Partition function of an Ising spin glass on a Möbius ladder of 8 rungs

Spins σ = ±1 on sites a to p have H = −ΣJσσ′ over 24 bonds.
J = 1: ab, ap, bc, cd, dl, gh, go, ij, mn, no
J = −1: ai, ef, fn, hi, hp
J = 2: bj, em, lm, op
J = −2: ck, de, fg, jk, kl
Bound ln Z at kT = 3.

Bounds are rounded outwards (lower ones down, upper ones up), and the gaps between them come from the printed numbers.

As a trial state, keep only the tree ap, bj, ck, de, em, fg, fn, hi, ij, jk, kl, lm, mn, no, op. Correlations multiply along it, with t₁ = tanh(1/3) = 0.3215 and t₂ = tanh(2/3) = 0.5828, so the other bonds' J⟨σσ⟩ are: ab via ponmlkj, t₁³t₂⁵; ai via ponmlkj, −t₁⁴t₂⁴; bc via jk, t₂³; cd via klme, −t₂⁵; dl via em, −t₂³; ef via mn, t₁²t₂; gh via fnmlkji, −t₁⁴t₂⁴; go via fn, t₁²t₂; hp via ijklmno, t₁⁴t₂⁴. Gibbs–Bogoliubov adds (2t₁²t₂ − t₂⁵ − t₁⁴t₂⁴ + t₁³t₂⁵)/T to 16 ln 2 + 6 ln cosh(1/3) + 9 ln cosh(2/3), so ln Z ≥ 13.303. Retuning the tree's correlations gives 13.346, with fn moving most, to −0.45.

If a random tree contains each bond with probability ρ, then H is the mean of tree models with couplings J/ρ, and convexity bounds ln Z from above. With the two trees
ai, ap, bc, bj, de, dl, ef, em, fg, gh, ij, jk, kl, no, op
ab, bj, cd, ck, de, em, fg, fn, go, hi, hp, jk, lm, mn, op
equally likely, ln Z ≤ 16 ln 2 + (27/2) ln cosh(2/3) + (3/2) ln cosh(4/3) ≤ 14.953. Weighting all spanning trees by Π|J| makes ρ = |J| times the effective resistance: it runs from about 0.45 on dl to about 0.78 on fg. The unrounded values give 14.945.

Any n sites can hold Σρ ≤ n − 1, and within that limit the best ρ evens out |J|/ρ. Taking the densest part each time, and then contracting it, gives the bonds among b, c, d, e, j, k, l, m, with Σ|J| = 17 for seven tree bonds; then the rest, with Σ|J| = 16 for eight tree bonds. So ln Z ≤ 16 ln 2 + 7 ln cosh(17/21) + 8 ln cosh(2/3) ≤ 14.830, whatever the signs.

Splitting Z by the relative signs of some spins merges them into one, which feels the sum of their fields. Each line bounds one branch's ln Z with its own best ρ, after any constant ΣJσσ′/T among the merged spins.
d = m: field c + 3l + n; 15 ln 2 + ln cosh(1) + 4 ln cosh(5/6) + 2 ln cosh(2/3) + 6 ln cosh(11/18) + ln cosh(1/3) ≤ 13.6102
d = −m: field c − 4e − l − n; 15 ln 2 + ln cosh(4/3) + 3 ln cosh(7/9) + 10 ln cosh(2/3) ≤ 14.0078
d = m = k: field −c − 2j + l + n; 14 ln 2 + 5 ln cosh(2/3) + 6 ln cosh(11/18) + 2 ln cosh(1/3) ≤ 11.9075
d = m = −k: field 3c + 2j + 5l + n; 14 ln 2 + ln cosh(5/3) + ln cosh(1) + 2 ln cosh(5/6) + 2 ln cosh(2/3) + 6 ln cosh(11/18) + ln cosh(1/3) ≤ 13.2992
d = −m = k: field −c − 4e − 2j − 3l − n; 14 ln 2 + ln cosh(4/3) + ln cosh(1) + 11 ln cosh(2/3) ≤ 13.1276
d = −m = −k: field 3c − 4e + 2j + l − n; 14 ln 2 + ln cosh(4/3) + ln cosh(1) + 2 ln cosh(5/6) + 8 ln cosh(2/3) + ln cosh(1/3) ≤ 13.1861
The table sums Z over these branches and those of further splits, giving each its own retuned tree for the lower bound. The spins are picked greedily for the upper bound, in an untimed search. Gaps are relative to ln Z − 16 ln 2, which by enumeration is 2.684.
spins merged | ln Z ≥ | ln Z ≤ | gap | time
dm | 13.482 | 14.522 | 39% | 0.2 s
dmk | 13.503 | 14.393 | 33% | 0.3 s
dmkb | 13.545 | 14.290 | 28% | 0.4 s
dmkbi | 13.610 | 14.168 | 21% | 0.8 s
dmkbip | 13.674 | 14.120 | 17% | 1 s
dmkbipo | 13.728 | 13.965 | 8.8% | 2 s
dmkbipoh | 13.751 | 13.843 | 3.4% | 2 s

Of eight rings of 4 bonds, abji, aihp, deml and ghpo are frustrated. Enumeration gives the levels −25 (×10), −23 (×32), −21 (×90), −19 (×220), … and ln Z = 13.774. Bethe's choice ρ = 1 gives 13.776. At other temperatures, without branching, ln Z is bounded as follows.
T | tree ≥ | exact | reweighted ≤
12 | 11.23 | 11.27 | 11.35
6 | 11.66 | 11.79 | 12.09
3/2 | 19.38 | 20.15 | 23.50
3/4 | 35.48 | 35.88 | 44.75